Bounds without integrals for an oscillator with a non-polynomial term in five dimensions

(a) A particle in five dimensions has H = −∇² + V with V = r² + 16/(1 + r²)² (ħ²/2m = 1). E₀ is its lowest energy with angular momentum ℓ = 3. Enclose E₀ between the extremes of local energies.
(b) As in (a), with V = 2r² + 16/(1 + r²)².
(c) As in (a), with V = 4r² + 16/(1 + r²)².

Bounds are rounded outwards (lower ones down, upper ones up). Gaps and percentages come from the rounded numbers as printed.

(a) Writing ψ = r³Yf(r), with Y a spherical harmonic, makes f a radial function in 11 dimensions, with ∇²f = f″ + 10f′/r and weight r¹⁰. Put y = 1/(1 + r²) ∈ (0, 1], so that y′ = −2ry², r² = 1/y − 1 and V = 1/y − 1 + 16y².

The positive function φ = exp(−∫W dr) has the local energy U = Hφ/φ = V + div W − W², where div W = W′ + 10W/r. Barta's inequality gives E₀ ≥ inf U. If φ has finite energy, its energy is an average of U, so E₀ ≤ sup U too.

With W = r(a + by), U = (1 − a²)/y + a² − 2ab + 11a − 1 + (2ab − b² + 9b)y + (b² + 2b + 16)y², and inf U is largest near a = 1.00 and b = −0.443. For W = r(1 − y/2),
  div W = 11 − 9y/2 − y² and W² = 1/y − 2 + 5y/4 − y²/4
  U = 12 − 23y/4 + 61y²/4
  U − 11183/976 = 529/976 − 23y/4 + 61y²/4 = (61/4)(y − 23/122)² ≥ 0
so E₀ ≥ 11183/976 > 11.457.

The same form can make sup U small instead. For W = r(7/6 − 5y/3),
  div W = 77/6 − 15y − 10y²/3 and W² = 49/(36y) − 21/4 + 20y/3 − 25y²/9
  U = −13/(36y) + 205/12 − 65y/3 + 139y²/9
  y(189/16 − U) = 13/36 − 253y/48 + 65y²/3 − 139y³/9 = (y − 3/20)²(98413/6330 − 139y/9) + (1568/1055)(y − 293/3360)² ≥ 0
so E₀ ≤ 189/16 < 11.813. Here W → ∞ as r → ∞, so φ decays.

So 11.457 ≤ E₀ ≤ 11.813, a gap of 4.6% of the height above the bottom of the well (7.76). Numerically (uncertified) E₀ ≈ 11.5254. On the same scale the lower bound misses it by 0.88%, and the upper by 3.7%.

(b) Put y = 1/(1 + r²) ∈ (0, 1], so that y′ = −2ry², r² = 1/y − 1 and V = 2/y − 2 + 16y².

With W = r(a + by²), U = (2 − a²)/y + a² + 11a − 2 − 2aby + (2ab + 7b + 16)y² + (4b − b²)y³ + b²y⁴, and inf U is largest near a = 1.36 and b = −1.33. For W = r(27/20 − 5y²/4),
  div W = 297/20 − 35y²/4 − 5y³ and W² = 729/(400y) − 729/400 − 27y/8 + 27y²/8 + 25y³/16 − 25y⁴/16
  U = 71/(400y) + 5869/400 + 27y/8 + 31y²/8 − 105y³/16 + 25y⁴/16
  y(U − 49/3) = 71/400 − 1993y/1200 + 27y²/8 + 31y³/8 − 105y⁴/16 + 25y⁵/16 = (y − 1/5)²[(1 − y)[y(35/8 − 25y/16) + 47/16] + 431/480] + (169/480)(y − 17/65)² ≥ 0
so E₀ ≥ 49/3 > 16.333.

The same form can make sup U small instead. For W = r(71/50 − 66y²/25),
  div W = 781/50 − 462y²/25 − 264y³/25 and W² = 5041/(2500y) − 5041/2500 − 4686y/625 + 4686y²/625 + 4356y³/625 − 4356y⁴/625
  U = −41/(2500y) + 39091/2500 + 4686y/625 − 6236y²/625 − 10956y³/625 + 4356y⁴/625
  y(829/50 − U) = 41/2500 + 2359y/2500 − 4686y²/625 + 6236y³/625 + 10956y⁴/625 − 4356y⁵/625 = (y − 1/4)²[y²(8778/625 − 4356y/625) + 43589y/2500 + 1087/5000] + (1/8)(y − 3/20)² + 3y/40000 ≥ 0
so E₀ ≤ 829/50 = 16.58. Here W → ∞ as r → ∞, so φ decays.

So 16.333 ≤ E₀ ≤ 16.580, a gap of 2.3% of the height above the bottom of the well (10.9). Numerically (uncertified) E₀ ≈ 16.4352. On the same scale the lower bound misses it by 0.94%, and the upper by 1.3%.

(c) Put y = 1/(1 + r²) ∈ (0, 1], so that y′ = −2ry², r² = 1/y − 1 and V = 4/y − 4 + 16y².

With W = r(a + by²), U = (4 − a²)/y + a² + 11a − 4 − 2aby + (2ab + 7b + 16)y² + (4b − b²)y³ + b²y⁴, and inf U is largest near a = 1.92 and b = −1.26. For W = r(48/25 − 6y²/5),
  div W = 528/25 − 42y²/5 − 24y³/5 and W² = 2304/(625y) − 2304/625 − 576y/125 + 576y²/125 + 36y³/25 − 36y⁴/25
  U = 196/(625y) + 13004/625 + 576y/125 + 374y²/125 − 156y³/25 + 36y⁴/25
  y(U − 233/10) = 196/625 − 3117y/1250 + 576y²/125 + 374y³/125 − 156y⁴/25 + 36y⁵/25 = (y − 1/4)²[(1 − y)[y(102/25 − 36y/25) + 1969/500] + 8563/8000] + 369/640000 + 137y/80000 + y²/64 ≥ 0
so E₀ ≥ 233/10 = 23.3.

The same form can make sup U small instead. For W = r(2 − 5y²/2),
  div W = 22 − 35y²/2 − 10y³ and W² = 4/y − 4 − 10y + 10y² + 25y³/4 − 25y⁴/4
  U = 22 + 10y − 23y²/2 − 65y³/4 + 25y⁴/4
  283/12 − U = 19/12 − 10y + 23y²/2 + 65y³/4 − 25y⁴/4 = y(y − 3/10)²(25/2 − 25y/4) + (313/16)(y − 89/313)² + 25/15024 ≥ 0
so E₀ ≤ 283/12 < 23.584. Here W → ∞ as r → ∞, so φ decays.

So 23.300 ≤ E₀ ≤ 23.584, a gap of 1.8% of the height above the bottom of the well (15.4). Numerically (uncertified) E₀ ≈ 23.4161. On the same scale the lower bound misses it by 0.75%, and the upper by 1.1%.